Weighted cluster bounds for the t–J–V model on the strained honeycomb lattice at n = 3/8

Spin-½ electrons move on an infinite two-dimensional lattice with sites A and B in each cell, and the operators c are projected so that no site is doubly occupied. Each cell's bonds, with the far end's cell offset in brackets, are of two types:
  α (zigzag chains): B–A(1,0), B–A(0,1), with t = 1, J = 0.3
  β (between chains): A–B, with t = 2, J = 1.2
Each site has three bonds.

  H = Σ_bonds [−t T_ij + V n_i n_j + J(S_i·S_j − (1/4) n_i n_j)],

with T_ij = Σ_σ (c†_iσ c_jσ + h.c.), n_i = n_i↑ + n_i↓ and S_i the spin at i. Here V = 2. There are n = 3/8 electrons per site, or 3/4 per cell, and e is the ground-state energy per site. How well do clusters of 2 to 10 sites bound e from below?

Bounds are rounded outwards (lower ones down, upper ones up), and a tiny safety margin can shift even round values. Unless stated otherwise, gaps and percentages come from the printed numbers.

Single bonds. Sharing each site's terms equally among its bonds writes H − μ Σ n_i, with μ = −3, as a sum of two-site operators h.
  α, 2 per cell: h = −T_12 + 0.3 S_1·S_2 + 1.925 n_1 n_2 + (n_1 + n_2). With N = 0 to 2 electrons the lowest levels are 0, 0 and 3.7.
  β, 1 per cell: h = −2 T_12 + 1.2 S_1·S_2 + 1.7 n_1 n_2 + (n_1 + n_2). The levels are 0, −1 and 2.8.
A cell has ⟨Σ n_i⟩ = 0.75, so e ≥ [2 × (0) − 1 − 3 × 0.75]/2 = −1.6250.

Upper bounds come from trial states. Uncorrelated sites, filled at random, have energy 999/2560. A Fermi sea with one fixed spin direction on each site (a net spin of 0.19 per site) gives e ≤ −0.7457. Separate strips holding 11/12 of the bonds, in matrix-product states of bond dimension 120, give e ≤ −0.7718. A gap is the distance from a lower bound to −0.7718, relative to the energy 999/2560 + 0.7718 ≈ 1.1620 gained over the uncorrelated sites.

Anderson's clusters. Averaging a ground state over the lattice's symmetries keeps its energy and gives equivalent terms equal means. All sites are equivalent. So if a cluster operator h has the same total coefficient, for each type of term, as one cell of H − μ Σ n_i, then 2e − 0.75μ = ⟨h⟩, which is at least the lowest level λ of h over all sectors of particle number and Sᶻ. Each bound has its own best μ, and a cluster's means refer to a mixture of the lowest states of h with the right density. The table gives the lower bound on e when each total is shared equally, and when the shares are optimized. Sites are named by position, so B10 is site B of cell (1,0).
row | sites | shape | bonds | largest sector | equal weights | optimized | gap | seconds
(a) | A00 B00 A01 | path | 1α 1β | 6 | −1.3690 | −1.3342 | 48% | <0.1
(b) | A00 B00 A01 B01 | path | 1α 2β | 12 | −1.2311 | −1.2083 | 38% | <0.1
(c) | A00 B00 A01 A10 | star | 2α 1β | 12 | −1.1367 | −1.0993 | 28% | <0.1
(d) | A01 B01 A10 B10 A11 | path | 2α 2β | 30 | −1.2202 | −1.1924 | 36% | <0.1
(e) | A00 B00 A01 B01 A10 | tree | 2α 2β | 30 | −1.1441 | −1.0745 | 26% | <0.1
(f) | B00 A01 B01 A10 B10 A11 | 6-ring | 4α 2β | 90 | −1.1403 | −1.0935 | 28% | <0.1
(g) | A01 B01 A02 B10 A11 B11 | tree | 3α 2β | 90 | −1.1114 | −1.0267 | 22% | <0.1
(h) | A00 B00 A01 B01 A10 B10 A11 | 6-ring, one dangling site | 4α 3β | 210 | −1.0464 | −0.9979 | 19% | 0.2
(i) | A01 B01 A02 B02 B10 A11 B11 | tree | 3α 3β | 210 | −1.0724 | −1.0027 | 20% | 0.2
(j) | A00 B00 A01 B01 A10 B10 A11 B11 | 6-ring, two dangling sites | 4α 4β | 560 | −0.9844 | −0.9753 | 18% | 0.2
(k) | A01 B01 A02 A10 B10 A11 B11 A20 | tree | 4α 3β | 560 | −1.1037 | −0.9849 | 18% | 0.4
(l) | A01 B01 A02 B02 A10 B10 A11 B11 A12 | 6-ring, three dangling sites | 5α 4β | 1680 | −1.0435 | −0.9591 | 16% | 2
(m) | A00 B00 A01 B01 A02 A10 B10 A11 B11 | 6-ring, three dangling sites | 5α 4β | 1680 | −0.9898 | −0.9443 | 15% | 2
(n) | B00 A01 B01 A02 B02 A10 B10 A11 B11 A12 | two 6-rings | 7α 4β | 4200 | −1.0398 | −0.9455 | 15% | 5
(o) | A01 B01 A02 B02 B10 A11 B11 A12 B12 A21 | 6-ring, four dangling sites | 6α 4β | 4200 | −0.9922 | −0.9243 | 13% | 6
With equal weights (d), (e), (f), (k), (l), (m), (n) and (o) each lose to some smaller cluster. Optimized, (j) with 8 sites beats every equal-weight row. At equal size, optimized (g) beats (f) and (o) beats (n) despite having fewer bonds.

Number the sites as listed, from 1. Row (a) has bonds α 23, β 12. Its optimized weights, at μ = 0.22, round to
  h = −2 T_23 − 2 T_12 + 0.6 S_2·S_3 + 1.2 S_1·S_2 + 3.85 n_2 n_3 + 1.7 n_1 n_2 − 0.54 n_1 + 0.71 n_2 − 0.61 n_3.
With 0, 1, 2, … electrons the lowest levels are about 0.00, −2.833, −2.833, 4.14. The proved minimum gives e ≥ [−2.8334 + 0.22 × 0.75]/2 = −1.3342.

Row (e) has bonds α 23 25, β 12 34. Its optimized weights, at μ = −0.49, round to
  h = −1.63 T_23 − 0.37 T_25 − 0.82 T_12 − 1.18 T_34 + 0.71 S_2·S_3 − 0.11 S_2·S_5 − 0.02 S_1·S_2 + 1.22 S_3·S_4 + 1.37 n_2 n_3 + 2.48 n_2 n_5 + 1.67 n_1 n_2 + 0.03 n_3 n_4 − 0.26 n_1 − 0.11 n_2 + 1.15 n_3 + 0.87 n_4 − 0.67 n_5.
The levels are about 0.00, −1.780, −1.782, −1.67, −0.58, 5.49. The proved minimum gives e ≥ [−1.7817 − 0.49 × 0.75]/2 = −1.0746. A separate certificate, not shown, has less rounded coefficients, and its own minimum over all particle numbers gives −1.0745.

Row (g) has bonds α 23 25 45, β 12 56. Its optimized weights, at μ = 0.12, round to
  h = −0.45(T_23 + T_45)/2 − 1.55 T_25 − 2(T_12 + T_56)/2 + 1.09(S_2·S_3 + S_4·S_5)/2 − 0.49 S_2·S_5 + 1.2(S_1·S_2 + S_5·S_6)/2 + 3.81(n_2 n_3 + n_4 n_5)/2 + 0.04 n_2 n_5 + 1.7(n_1 n_2 + n_5 n_6)/2 + 0.25(n_1 + n_6)/2 + 0.68(n_2 + n_5)/2 − 1.17(n_3 + n_4)/2.
The levels are about 0.00, −1.78, −2.143, −2.144, −2.08, −0.08, 4.12. The proved minimum gives e ≥ [−2.1439 + 0.12 × 0.75]/2 ≥ −1.0270. A separate certificate with less rounded coefficients gives −1.0267.

Row (j) has bonds α 23 25 47 67, β 12 34 56 78. In its certificate, at μ = 0.03, h is the sum over rows of the coefficient times the average of the operators.
operators | equal share | mean at equal shares (uncertified) | optimized coefficient, rounded
T_ij on β bonds, total −2:
  T_12, T_78 | 1/2 | 0.62 | −0.69
  T_34, T_56 | 1/2 | 0.56 | −1.31
S_i·S_j on β bonds, total 1.2:
  S_1·S_2, S_7·S_8 | 1/2 | −0.03 | 0.12
  S_3·S_4, S_5·S_6 | 1/2 | −0.01 | 1.08
n_i n_j on β bonds, total 1.7:
  n_1 n_2, n_7 n_8 | 1/2 | 0.06 | 1.8
  n_3 n_4, n_5 n_6 | 1/2 | 0.03 | −0.1
n_i, total −0.06:
  n_1, n_8 | 1/4 | 0.42 | −0.19
  n_2, n_7 | 1/4 | 0.37 | −0.47
  n_3, n_4, n_5, n_6 | 1/2 | 0.36 | 0.6
The terms that leave no choice add −2(T_23 + T_25 + T_47 + T_67)/4 + 0.6(S_2·S_3 + S_2·S_5 + S_4·S_7 + S_6·S_7)/4 + 3.85(n_2 n_3 + n_2 n_5 + n_4 n_7 + n_6 n_7)/4.
The levels are about 0.00, −1.14, −1.968, −1.973, −1.90, −1.55, −1.09, 1.69, 4.55. The proved minimum gives e ≥ [−1.9732 + 0.03 × 0.75]/2 ≥ −0.9754. A separate certificate with less rounded coefficients gives −0.9753. Equal weights let ⟨n_1⟩ exceed ⟨n_3⟩ by 0.06, and the optimum brings both to about 0.38.

Reweighting (j) gains 0.0091, or 4.3% of its gap at equal weights. By the unrounded bounds of separate runs, reweighting only S_i·S_j gives 47% of that gain, only n_i n_j gives 32%, only n_i gives 22% and only T_ij gives 11%. Reweighting all but S_i·S_j gives 90%, all but n_i n_j gives 70%, all but n_i gives 61% and all but T_ij gives 67%.

The gap 0.2035 of (j) splits among the terms of H by the difference of their uncertified means:
term | coefficient per site | mean in the bound | in the best trial state | part of the gap
T_ij on α bonds | −1 | 0.52060 | 0.32131 | 0.199
T_ij on β bonds | −1 | 0.59387 | 0.63136 | −0.037
S_i·S_j on α bonds | 0.3 | −0.03199 | −0.01430 | 0.005
n_i n_j on α bonds | 1.925 | 0.06188 | 0.08828 | 0.051
S_i·S_j on β bonds | 0.6 | −0.01145 | −0.00882 | 0.002
n_i n_j on β bonds | 0.85 | 0.04298 | 0.02406 | −0.016

Result: −0.9243 ≤ e ≤ −0.7718, a gap of 13%. The lower bound comes from row (o), by a separate certificate that is not shown. The best mean-field energy found, −0.7457, is too high by 0.0261 to 0.1786.